Lowest level of a nonomino with hard, free and attractive walls

· A B ·
· C D E
F G H ·
I · · ·

In the union of these 9 unit squares, a particle has the energy ∫|∇ψ|² + ∮αψ², so that ∂ψ/∂n + αψ = 0 on the boundary. Here α = −2 along the right of H; α = 0 (free, or Neumann) along the top of AB and the right of E; and α = ∞ (hard, ψ = 0) on every other wall. Bound the lowest eigenvalue λ, in the continuum, and decide its sign. Where is the coarse lower bound's slack?

Bounds are rounded outwards (lower ones down, upper ones up). Gaps come from the printed numbers.

Along a straight run of squares, the energy per unit probability is at least the lowest level of an interval with the same length and end coefficients.

direction | runs | length | α at the ends | level ≥
along x | AB | 2 | ∞, ∞ | 2.467
along x | CDE | 3 | 0, ∞ | 0.274
along x | FGH | 3 | −2, ∞ | −4.000
along x | I | 1 | ∞, ∞ | 9.869
along y | ACG, BDH | 3 | 0, ∞ | 0.274
along y | E | 1 | ∞, ∞ | 9.869
along y | FI | 2 | ∞, ∞ | 2.467

No square's two runs are cheaper than G's, so slicing gives λ ≥ −3.726.

From above, try a piecewise bilinear ψ with these corner values:

· 0 8 0 ·
· 0 7 0 0
0 0 4 0 0
0 0 0 0 ·
0 0 · · ·

Summed over A to I, ∫|∇ψ|² = (340 + 340 + 204 + 204 + 0 + 0 + 64 + 64 + 0)/6 = 608/3 and ∫ψ² = (676 + 676 + 372 + 372 + 0 + 0 + 64 + 64 + 0)/36 = 556/9. The integral of ψ² is 0 where α = −2. So λ ≤ 456/139 ≤ 3.281.

Hersch's method gives each shared edge its own number p, and adds p∫ψ² over that edge to the energy on one side and −p∫ψ² on the other, which changes nothing in total. Each square then separates into intervals with these Robin coefficients at their ends (α at walls), and λ is at least the lowest square's level. The table gives each interval's two coefficients and its ground state, with rounded constants and coordinates measured within the square, and adds up the exact levels, each rounded down.

square | x ends: ground state | y ends: ground state | level ≥
A | (∞, 0): sin(πx/2) | (−1.2, 0): cosh(1.37(1−y)) | 2.467 − 1.869 = 0.598
B | (0, ∞): cos(πx/2) | (−1.2, 0): cosh(1.37(1−y)) | 2.467 − 1.869 = 0.598
C | (∞, −1.2): sinh(0.790x) | (0.3, 1.2): cos(1.10y − 0.27) | −0.625 + 1.203 = 0.578
D | (1.2, 3): sin(1.68(1−x) + 0.51) | (−1.4, 1.2): cosh(1.41(1−y) + 1.3) | 2.823 − 1.999 = 0.824
E | (−3, 0): cosh(3.01(1−x)) | (∞, ∞): sin(πy) | −9.088 + 9.869 = 0.781
F | (∞, −2.3): sinh(2.25x) | (3, ∞): sin(2.46(1−y)) | −5.060 + 6.030 = 0.970
G | (2.3, −1.2): sinh(1.11x + 0.53) | (∞, −0.3): sin(1.35y) | −1.240 + 1.829 = 0.589
H | (1.2, −2): cosh(2.02x + 0.68) | (∞, 1.4): sin(2.15y) | −4.073 + 4.615 = 0.542
I | (∞, ∞): sin(πx) | (∞, −3): sinh(2.98y) | 9.869 − 8.909 = 0.960

Hence λ ≥ 0.542, set by H. Subdividing tightens this. Each row below uses the optimal p on its grid for the lower bound, and Rayleigh–Ritz with piecewise biquadratic functions for the upper one. The best trial state's kinetic energy is 4.67. Graded parts grow as 1:3:5:… from both ends.

parts per side | numbers p | functions | lower | upper | gap/kinetic energy | time
1 | 10 | 26 | 0.619 | 2.339 | 37% | 8 ms
2 equal | 56 | 126 | 0.976 | 2.160 | 25% | 20 ms
4 graded | 256 | 542 | 1.428 | 1.965 | 11% | 40 ms
8 graded | 1088 | 2238 | 1.651 | 1.878 | 4.9% | 0.1 s
16 graded | 4480 | 9086 | 1.749 | 1.843 | 2.0% | 0.5 s

The attraction is too weak to pull λ below zero, which the printed certificate is the first to prove.

With undivided squares, the best p makes all 9 levels equal, and their Lagrange multipliers act as probabilities. On the best trial state the 9 inequalities have a total slack of 1.843 − 0.619 ≈ 1.2. The shares, uncertified, are:

square | multiplier | trial probability | slack
H | 63.3% | 47.8% | 58.6%
D | 23.1% | 23.2% | 27.2%
C | 6.1% | 9.9% | 3.1%
B | 1.8% | 6.8% | 1.8%
A | 1.7% | 5.8% | 1.4%
G | 2.7% | 5.4% | 1.1%
E | 1.2% | 1.0% | 6.6%
the other two together | 0.1% | 0.1% | 0.2%